A one-dimensional cluster A₂B₂C with contact forces

The real line holds two bosons A of mass 1, two bosons B of mass 1 and one particle C of mass 2. H = Σpᵢ²/2mᵢ + Σgᵢⱼδ(xᵢ − xⱼ) over ten pairs (ħ = 1), where g(AA) = 1, g(AB) = −4, g(AC) = −2, g(BB) = 2 and g(BC) = −1. Is A₂B₂C stable, and where is the bottom E of its spectrum?

Decimal bounds, including those on the margin of stability, are rounded outwards (lower ones down, upper ones up). Percentages come from the printed bounds.

A pair of reduced mass μ has the cusp exp(−κ|x|), with κ = −μg: κ(AA) = −1 × 1/2 = −1/2, κ(AB) = 4 × 1/2 = 2, κ(AC) = 2 × 2/3 = 4/3, κ(BB) = −2 × 1/2 = −1 and κ(BC) = 1 × 2/3 = 2/3. So AB is bound at −½ × 2 × 4 = −4, AC is bound at −½ × 4/3 × 2 = −4/3 and BC is bound at −½ × 2/3 × 1 = −1/3.

Hall–Post: the internal kinetic energy is the sum of the pairs' relative ones with weights (mᵢ + mⱼ)/6, and each weight divides that pair's energy. Dropping the AA and BB repulsion leaves E ≥ −4 × 4/(1/3) − 2 × (4/3)/(1/2) − 2 × (1/3)/(1/2) = −164/3 ≥ −54.6667.

Barta: E is at least the least Hψ/ψ of any positive ψ. The product ψ of the ten cusps cancels every δ, and decays in each gap at the rate a = Σκ of the pairs spanning it. With vᵢ = −∂ᵢ ln ψ/mᵢ, the 16 orderings up to reflection have
ordering | a | v | Hψ/ψ = −Σ½mv² | probability, rounded to sum to 1
AABBC | 29/6, 32/3, 19/3, 4 | −29/6, −35/6, 13/3, 7/3, 2 | −1613/36 | 0.0287
AABCB | 29/6, 32/3, 19/3, 11/3 | −29/6, −35/6, 13/3, 4/3, 11/3 | −559/12 | 0.0313
AACBB | 29/6, 32/3, 28/3, 11/3 | −29/6, −35/6, 2/3, 17/3, 11/3 | −623/12 | 0.0212
ABABC | 29/6, 9/2, 19/3, 4 | −29/6, 1/3, −11/6, 7/3, 2 | −725/36 | 0.0679
ABACB | 29/6, 9/2, 19/3, 11/3 | −29/6, 1/3, −11/6, 4/3, 11/3 | −263/12 | 0.0741
ABBAC | 29/6, 9/2, 37/6, 4 | −29/6, 1/3, −5/3, 13/6, 2 | −701/36 | 0.0698
ABBCA | 29/6, 9/2, 37/6, 29/6 | −29/6, 1/3, −5/3, 2/3, 29/6 | −101/4 | 0.0578
ABCAB | 29/6, 9/2, 9/2, 11/3 | −29/6, 1/3, 0, 5/6, 11/3 | −677/36 | 0.1043
ABCBA | 29/6, 9/2, 9/2, 29/6 | −29/6, 1/3, 0, −1/3, 29/6 | −845/36 | 0.0396
ACABB | 29/6, 37/6, 28/3, 11/3 | −29/6, −2/3, −19/6, 17/3, 11/3 | −479/12 | 0.0367
ACBAB | 29/6, 37/6, 9/2, 11/3 | −29/6, −2/3, 5/3, 5/6, 11/3 | −247/12 | 0.0761
BAABC | 11/3, 9/2, 19/3, 4 | −11/3, −5/6, −11/6, 7/3, 2 | −557/36 | 0.0896
BAACB | 11/3, 9/2, 19/3, 11/3 | −11/3, −5/6, −11/6, 4/3, 11/3 | −69/4 | 0.0977
BABAC | 11/3, 9/2, 37/6, 4 | −11/3, −5/6, −5/3, 13/6, 2 | −533/36 | 0.0920
BACAB | 11/3, 9/2, 9/2, 11/3 | −11/3, −5/6, 0, 5/6, 11/3 | −509/36 | 0.0688
BBAAC | 11/3, 28/3, 37/6, 4 | −11/3, −17/3, 19/6, 13/6, 2 | −1229/36 | 0.0444
The least value, in AACBB, proves E ≥ −623/12 ≥ −51.9167. The probabilities go as 1/Πa, halved for ABCBA and BACAB with no separate mirror image, and averaging with their unrounded values gives E ≤ −22.4980.

The v need not be a gradient. Squaring ∂ᵢ + mᵢvᵢ proves E ≥ −max Σ½mv² whenever the separation speeds of two neighbours, before and after their exchange, add up to at least −2g: −2 for AA, 8 for AB, 4 for AC, −4 for BB and 2 for BC. The optimum rounds to this, with v reversed and negated in mirror images.
ordering | v | Σ½mv²
AABBC | −3.4, −4.4, 3.21, 1.21, 1.68 | 24.1665
AABCB | −3.4, −4.4, 2.71, 1.18, 2.71 | 24.1965
AACBB | −3.12, −4.12, 0.55, 4.08, 2.08 | 24.1433
ABABC | −5.23, −1.29, −0.9, 2.63, 2.4 | 24.13195
ABACB | −5.02, −1.51, −0.62, 1.65, 3.88 | 24.18215
ABBAC | −5.1, −0.11, −2.11, 2.36, 2.49 | 24.222
ABBCA | −4.96, 0.56, −1.44, 0.66, 4.53 | 24.19045
ABCAB | −4.97, −0.78, −0.18, 1.55, 4.54 | 24.1941
ABCBA | −4.91, 0.1, 0, −0.1, 4.91 | 24.1181
ACABB | −3.84, −0.96, −1.63, 4.68, 2.68 | 24.16525
ACBAB | −4.66, −1.08, 0.32, 2.01, 4.49 | 24.1755
BAABC | −4.93, −0.87, −1.87, 2.92, 2.37 | 24.15945
BAACB | −5, −0.51, −1.51, 1.49, 4.04 | 24.151
BABAC | −4.9, −1.89, −0.92, 2.29, 2.71 | 24.1804
BACAB | −4.81, −1, 0, 1, 4.81 | 24.1361
BBAAC | −2.89, −4.89, 2.14, 1.14, 2.26 | 24.1793
In ABCAB, for instance, AB has 4.19 + 3.81 = 8 with BACAB, BC has 0.6 + 1.4 = 2 with ACBAB, CA has 1.73 + 2.27 = 4 with ABACB and AB has 2.99 + 5.01 = 8 with ABCBA. Hence E ≥ −24.222.

For an upper bound, let the rate in a gap depend freely on the two groups that it separates: a = 4.7 for A–AB₂C, 4.1 for B–A₂BC, 4.5 for C–A₂B₂, 9.4 for A₂–B₂C, 5.3 for AB–ABC, 6.6 for AC–AB₂, 8.7 for B₂–A₂C and 6.8 for BC–A₂B.
ordering | probability, rounded to sum to 1 | v | Σ½mv² | contacts Σga
AABBC | 0.0383 | −4.7, −4.7, 2.6, 2.3, 2.25 | 33.18 | 4.7 − 37.6 + 13.6 − 4.5 = −23.8
AABCB | 0.0420 | −4.7, −4.7, 2.6, 1.35, 4.1 | 35.70 | 4.7 − 37.6 − 6.8 − 4.1 = −43.8
AACBB | 0.0328 | −4.7, −4.7, 0.35, 4.6, 4.1 | 41.20 | 4.7 − 18.8 − 8.7 + 8.2 = −14.6
ABABC | 0.0679 | −4.7, −0.6, −1.5, 2.3, 2.25 | 20.06 | −18.8 − 21.2 − 27.2 − 4.5 = −71.7
ABACB | 0.0745 | −4.7, −0.6, −1.5, 1.35, 4.1 | 22.58 | −18.8 − 21.2 − 13.6 − 4.1 = −57.7
ABBAC | 0.0699 | −4.7, −0.6, −1.3, 2.1, 2.25 | 19.34 | −18.8 + 10.6 − 26.4 − 9 = −43.6
ABBCA | 0.0669 | −4.7, −0.6, −1.3, 0.95, 4.7 | 24.02 | −18.8 + 10.6 − 6.6 − 9.4 = −24.2
ABCAB | 0.0956 | −4.7, −0.6, 0, 1.2, 4.1 | 20.35 | −18.8 − 5.3 − 10.6 − 16.4 = −51.1
ABCBA | 0.0417 | −4.7, −0.6, 0, 0.6, 4.7 | 22.45 | −18.8 − 5.3 − 5.3 − 18.8 = −48.2
ACABB | 0.0467 | −4.7, −0.95, −2.1, 4.6, 4.1 | 33.14 | −9.4 − 13.2 − 34.8 + 8.2 = −49.2
ACBAB | 0.0767 | −4.7, −0.95, 1.3, 1.2, 4.1 | 21.92 | −9.4 − 6.6 − 21.2 − 16.4 = −53.6
BAABC | 0.0778 | −4.1, −1.2, −1.5, 2.3, 2.25 | 17.96 | −16.4 + 5.3 − 27.2 − 4.5 = −42.8
BAACB | 0.0854 | −4.1, −1.2, −1.5, 1.35, 4.1 | 20.48 | −16.4 + 5.3 − 13.6 − 4.1 = −28.8
BABAC | 0.0802 | −4.1, −1.2, −1.3, 2.1, 2.25 | 17.24 | −16.4 − 21.2 − 26.4 − 9 = −73
BACAB | 0.0548 | −4.1, −1.2, 0, 1.2, 4.1 | 18.25 | −16.4 − 10.6 − 10.6 − 16.4 = −54
BBAAC | 0.0488 | −4.1, −4.6, 2.1, 2.1, 2.25 | 28.46 | 8.2 − 34.8 + 6.6 − 9 = −29
The unrounded entries give E ≤ −23.2300, and sums of 3, 8 and 24 such functions, with identical particles told apart and then symmetrized, give −23.3670, −23.5331 and −23.5924 (3.7 s).

Against E ≤ −23.5924, relative gaps are 132% for Hall–Post, 120% for Barta and 2.5% for the unrounded v, whose bound is −24.1709 (50 ms). Dropping the AA repulsion lowers that to −25.970. Dropping the BB repulsion lowers that to −27.346. Uncertified, the optimum's multipliers (and the trial state) give probability 0.088 (0.094) to ABCAB, 0.075 (0.080) to ABACB and 0.074 (0.079) to ACBAB, the trial state's three likeliest orderings, while ⟨δ⟩ is 1.65 (1.71) for AA, 2.45 (2.41) for AB, 2.34 (2.32) for AC, 1.29 (1.45) for BB and 1.98 (2.05) for BC.

The same bound on the fragments gives thresholds of at least −15.7278 for C + A₂B₂, at least −13.4784 for B + A₂BC, at least −11.2655 for A + AB₂C, at least −10.9358 for AB + ABC, at least −8.5408 for AC + AB₂, at least −8.0285 for BC + A₂B, at least −2.2500 for B₂ + A₂C and at least −0.5359 for A₂ + B₂C. So A₂B₂C is stable, by at least 7.8646, or about 33% of |E|.